Quenched free energy of a disordered three-leg Ising ladder

Ising spins ± sit on an infinite three-leg ladder. A step adds a row of three, with weight x for each equal pair along a leg, u if its first two spins are equal and v if its last two are. Steps are independently of type A with u = 4 or B with u = 3, with probabilities 3/4 and 1/4, and x = 2 and v = 1 throughout. Bound γ = lim ⟨ln Z⟩/N = −βf per step.

Bounds are rounded outwards (lower ones down, upper ones up), as are the least and greatest ratios below. Gaps come from the printed numbers.

The state is the last row up to reversal of all spins, +++, ++−, +−− or +−+. From the old state (row) to the new (column), the transfer matrices are A = [36 24 6 6; 24 36 6 6; 24 24 9 6; 24 24 6 9] and B = [27 18 6 6; 18 27 6 6; 18 18 9 6; 18 18 6 9].

By Jensen, averaging Z itself bounds γ from above: (3/4)A + (1/4)B = [135 90 24 24; 90 135 24 24; 90 90 36 24; 90 90 24 36]/4 has the characteristic polynomial 16λ⁴ − 1368λ³ + 21645λ² − 107730λ + 164025 and top eigenvalue (285 + 3√6865)/8 ≈ 66.6957, so γ ≤ 4.2002. Multiplying each type's matrix by some c > 0 only adds ⟨ln c⟩ to γ, but can improve this annealed bound (Morita). Annealing shifts the types' frequencies to 0.792 and 0.208, and c = (4, 5) counters that. It gives [567 378 102 102; 378 567 102 102; 378 378 153 102; 378 378 102 153]/4, with eigenvalue (600 + 3√30361)/4 ≈ 280.6831, and subtracting (3/4) ln 4 + (1/4) ln 5 leaves γ ≤ 4.1952. Such weights on runs of 2, 3 and 4 steps give 4.1951308, 4.1951308 and 4.1951308. From below, ln Z is convex in the entries' logarithms, so each entry may be replaced by its geometric mean: [33.5018 22.3345 6 6; 22.3345 33.5018 6 6; 22.3345 22.3345 9 6; 22.3345 22.3345 6 9] has eigenvalue 66.2877, and γ ≥ 4.1940.

End the product of matrices with the column e = (1, 1, 1, 1), which doesn't change γ. A step M after the k steps W multiplies Z by a weighted mean of the ratios of WMe's components to We's, whatever came earlier. So the mean logarithms of the least and greatest ratio bound γ.
k = 0: Ae = (72, 72, 63, 63): 63 to 72; Be = (57, 57, 51, 51): 51 to 57. So (3/4) ln 63 + (1/4) ln 51 ≤ γ ≤ (3/4) ln 72 + (1/4) ln 57, or 4.090 ≤ γ ≤ 4.219.
k = 1: AAe = (5076, 5076, 4401, 4401): 489/7 to 141/2; ABe = (4032, 4032, 3501, 3501): 389/7 to 56; BAe = (3996, 3996, 3537, 3537): 1179/17 to 1332/19; BBe = (3177, 3177, 2817, 2817): 939/17 to 1059/19. So (9/16) ln(489/7) + (3/16) ln(389/7) + (3/16) ln(1179/17) + (1/16) ln(939/17) ≤ γ ≤ (9/16) ln(141/2) + (3/16) ln 56 + (3/16) ln(1332/19) + (1/16) ln(1059/19), or 4.1875 ≤ γ ≤ 4.1968.
k = 2: AAAe = (357372, 357372, 309663, 309663): 70.361 to 3309/47; AABe = (283932, 283932, 246051, 246051): 55.907 to 2629/47; ABAe = (282204, 282204, 244863, 244863): 69.940 to 69.992; ABBe = (224424, 224424, 194751, 194751): 55.627 to 3117/56; BAAe = (281232, 281232, 248751, 248751): 70.328 to 2604/37; BABe = (223452, 223452, 197667, 197667): 55.885 to 2069/37; BBAe = (222264, 222264, 196911, 196911): 69.900 to 69.961; BBBe = (176769, 176769, 156627, 156627): 55.600 to 55.641. The unrounded ratios give 4.19460 ≤ γ ≤ 4.19524.

Gaps are relative to the plain annealed bound's excess over the last row's midpoint, 0.0051.
k | sequences | γ ≥ | γ ≤ | gap | time
2 | 8 | 4.19460 | 4.19524 | 13% | <0.01 s
3 | 16 | 4.195094 | 4.195139 | 0.88% | <0.01 s
4 | 32 | 4.1951282 | 4.1951313 | 0.061% | <0.01 s
5 | 64 | 4.19513053 | 4.19513074 | 0.0041% | <0.01 s

The periodic chain AABA grows at 4.1951 per step, below γ. Long pure stretches, with eigenvalues (75 + 3√481)/2 and 30 + 3√73, give 4.1953, above γ.